Pairing of 29 active spin-½ atoms in shells of a 2:1 oblate trap: quasi-spin bounds

Above three frozen levels, the model keeps four levels at ε = 0, 1, 2, 3 (in model units), with room for 6, 9, 12, 16 time-reversed pairs. Of the 29 spin-½ atoms, one in level 2 stays unpaired (seniority 1), and its fixed energy 1 is left out. With p_j pairs in level j, and S₊ = Σ S_j₊ creating a pair in any state,
H = 2 p₂ + 4 p₃ + 6 p₄ − G S₊S₋, G = 0.1.
Bound the lowest energy E in this sector.

Bounds are rounded outwards (lower ones down, upper ones up), and the terms that go into them to the safe side. Gaps come from the printed numbers, unless stated otherwise.

Blocking leaves Ω = 6, 8, 12, 16 places for 14 pairs. The levels are quasi-spins 3, 4, 6, 8, with S_j₊S_j₋ = p_j(Ω_j − p_j + 1). The Fermi sea p = (6, 8, 0, 0) gives E ≤ 16 − 0.1·(6·1 + 8·1) = 14.6. The total quasi-spin is ≤ 21, so its Casimir gives S₊S₋ ≤ 14·29 = 406 and E ≥ 16 − 0.1·406 = −24.6. The state φ that attains 406 fills each level to 1/3, and has energy (1/3)·160 − 40.6 ≤ 12.74.

Schur complement. The state φ draws 14 of 42 places without replacement, so its energy variance is (14·28/41)·[800/42 − (160/42)²] ≤ 43.361. Orthogonal to φ the quasi-spin is ≤ 20, so S₊S₋ ≤ 13·28 and H ≥ 16 − 0.1·364 = −20.4. With φ's energy rounded down, the lower root of (12.733 − E)(−20.4 − E) = 43.361 gives E ≥ −21.67.

Cauchy–Schwarz. With weights w = 0.17, 0.24, 0.3, 0.29 of sum 1, S₊S₋ ≤ Σ S_j₊S_j₋/w_j, so H ≥ Σ f_j(p_j) with convex f_j:
f₁ = −(0.1/0.17) p(7 − p), increments −3.53, −2.35, −1.18, 0, 1.18, 2.35
f₂ = 2 p − (0.1/0.24) p(9 − p), increments −1.33, −0.50, 0.33, 1.17, 2.00, 2.83, 3.67, 4.50
f₃ = 4 p − (0.1/0.3) p(13 − p), increments 0, 0.67, 1.33, 2.00, …, 7.33
f₄ = 6 p − (0.1/0.29) p(17 − p), increments 0.48, 1.17, 1.86, 2.55, …, 10.83
The 14 smallest increments end at 1.33 (next: 1.86) and give p = (5, 4, 3, 2), so E ≥ −5.883 − 0.334 + 2 + 1.655 ≥ −2.57.

Two-level pieces. Write H as a sum of three pieces, each with one step of the spectrum and a share of G, so that E is at least the sum of their minima. With q pairs above level k, a piece is tridiagonal in q, for two quasi-spins that Perron–Frobenius makes maximal.
k | piece | quasi-spins | q | lowest ≥
1 | 2 q − 0.024 S₊S₋ | 3, 18 | 8 to 14 | 9.708
2 | 2 q − 0.045 S₊S₋ | 7, 14 | 0 to 14 | −4.508
3 | 2 q − 0.031 S₊S₋ | 13, 8 | 0 to 14 | −7.322
Piece 1 has diagonal (10.288, 11.712, 13.232, 14.848, 16.56, 18.368, 20.272) and off-diagonal −0.024·(√1512, √2700, √3432, 60, √3120, √1932). Shifted by −9.708, its pivots are 0.580, 0.502, 0.429, 0.528, 2.92, 8.05, 10 > 0.
Summing all three, E ≥ −2.13.

Barta. No off-diagonal element of H is positive, so E is at least the least local energy Hψ/ψ of any ψ > 0. With the amplitude Π x_j^p_j on each placement of the 14 pairs, Hψ/ψ = Σ 2ε_j p_j − G[14 + (Σ p_j/x_j)(Σ (Ω_j − p_j) x_j)]. For x = 1, 0.731, 0.391, 0.286, the five lowest of the 500 fillings p and the highest are
(0, 0, 0, 14): 84 − 0.1·(14 + 48.952·17.112) ≥ −1.17
(0, 0, 12, 2): 60 − 0.1·(14 + 37.684·15.852) ≥ −1.14
(6, 0, 8, 0): 32 − 0.1·(14 + 26.461·11.988) ≥ −1.13
(6, 8, 0, 0): 16 − 0.1·(14 + 16.944·9.268) ≥ −1.11
(0, 0, 1, 13): 82 − 0.1·(14 + 48.013·17.007) ≥ −1.06
(0, 8, 0, 6): 52 − 0.1·(14 + 31.923·13.552) ≥ 7.33
So E ≥ −1.17.

The projected BCS state (S₁₊ + 0.58 S₂₊ + 0.33 S₃₊ + 0.21 S₄₊)¹⁴|blocked⟩/14! has a squared norm of about 7.11, the t¹⁴ coefficient of (1 + t)⁶ (1 + 0.3364 t)⁸ (1 + 0.1089 t)¹² (1 + 0.0441 t)¹⁶. It has ⟨p⟩ ≈ 4.66, 4.25, 3.13, 1.97 and, from unrounded values, Σ 2ε_j⟨p_j⟩ ≤ 32.7938 and ⟨S₊S₋⟩ ≥ 305.6834, so E ≤ 32.7938 − 0.1·305.6834 ≤ 2.226. Barta's least and greatest local energies Hψ/ψ for a converged ψ > 0 (500 components, 30 ms) give 2.210 ≤ E ≤ 2.211, with ⟨p⟩ ≈ 4.65, 4.25, 3.12, 1.98. That upper bound is a gain of 12.389 on the sea, of which this projected state misses 0.12%.

The column G = 0.1 gives the gap from each lower bound above to 2.211, as a share of that gain. The other two use their own gains, and retuned, unrounded bounds.
method | G = 0.025 | G = 0.1 | G = 0.4 | time
Casimir | 8953% | 216% | 28% | <1 ms
Schur | 9053% | 193% | 16% | <1 ms
Cauchy–Schwarz | 492% | 39% | 14% | 40 ms
two-level pieces | 178% | 35% | 1.1% | 20 ms
Barta | 808% | 27% | 0.91% | 60 ms